A ring of 13 squares around 1/6 of a flux quantum

A B C D ·
E ○ ○ F ·
G ○ ○ H ·
I J K L M

A flux f = 1/6 threads the hole ○, and the lettered unit squares are field-free, with Neumann walls. Bound the lowest eigenvalue λ₁ of the continuum magnetic Laplacian.

Bounds, including those on the difference between two levels, are rounded outwards (lower ones down, upper ones up). Gaps and that difference come from the printed bounds.

For an upper bound, let ψ have constant modulus, and let its phase change only across the strips from the hole to the outside: B, C, E, F, G, H, J and K of length 1. They add like resistors, to Σ1/length = 8, so λ₁ ≤ (π/3)²/(13×8) ≤ 0.0106.

From below, split ψ into its means on the squares and a remainder, which costs at least π². That gives 1/λ₁ ≤ 1/a + 1/π², where a is the lowest level of the squares' graph Laplacian, with the phase π/3 on IJ. Less 0.00701, that matrix has these Gaussian pivots:

square | neighbours | diagonal | pivot
A | B E | 1.99299 | 1.993
B | A C | 1.99299 | 1.491
C | B D | 1.99299 | 1.322
D | C F | 1.99299 | 1.237
E | A G | 1.99299 | 1.184
F | D H | 1.99299 | 1.149
G | E I | 1.99299 | 1.122
H | F L | 1.99299 | 1.102
I | G J | 1.99299 | 1.086
J | I K | 1.99299 | 1.072
K | J L | 1.99299 | 1.060
L | H K M | 2.99299 | 1.007
M | L | 0.99299 | 9.1×10⁻⁵

All 13 are positive, so a > 0.00701 and λ₁ ≥ 0.00700. On Crouzeix–Raviart triangles of diameter h:

h | edges | Liu's bound | linear Ritz | gap/Ritz | time
1 | 91 | 0.00765 | 0.00906 | 16% | 9 ms
1/2 | 338 | 0.00799 | 0.00856 | 6.7% | 20 ms
1/4 | 1300 | 0.00814 | 0.00837 | 2.7% | 50 ms
1/8 | 5096 | 0.008206 | 0.008294 | 1.1% | 0.1 s

Given Liu's bound on a higher level, Lehmann–Goerisch with quartic elements encloses two.

f | graph bound | given | λ₁ | λ₂ | strips' bound
1/10 | 0.00251 | λ₃ ≥ 0.345 | 0.002972 to 0.002973 | 0.2277 to 0.2278 | π²/2600 ≤ 0.00380
1/6 | 0.00700 | λ₃ ≥ 0.38 | 0.008248 to 0.008249 | 0.1986 to 0.1987 | π²/936 ≤ 0.0106
1/5 | 0.00998 | λ₃ ≥ 0.397 | 0.01186 to 0.01187 | 0.1842 to 0.1843 | π²/650 ≤ 0.0152
3/10 | 0.0225 | λ₃ ≥ 0.451 | 0.02660 to 0.02661 | 0.1430 to 0.1431 | 9π²/2600 ≤ 0.0342
2/5 | 0.0397 | λ₃ ≥ 0.497 | 0.04691 to 0.04692 | 0.1064 to 0.1065 | 2π²/325 ≤ 0.0608
9/20 | 0.0496 | λ₃ ≥ 0.513 | 0.05871 to 0.05872 | 0.09058 to 0.09059 | 81π²/10400 ≤ 0.0769
1/2 | 0.0571 | λ₃ ≥ 0.518 | 0.06747 to 0.06748 | 0.08045 to 0.08046 | π²/104 ≤ 0.0950

At f = 1/2 they avoid crossing by 0.0129 to 0.0130, and the lower quartic state has these probabilities, in percent and uncertified:

 0.1  1.1  4.1  7.4    ·
 0.5    ○    ○ 10.4    ·
 2.9    ○    ○ 13.6    ·
 6.0  9.1 12.7 15.2 16.9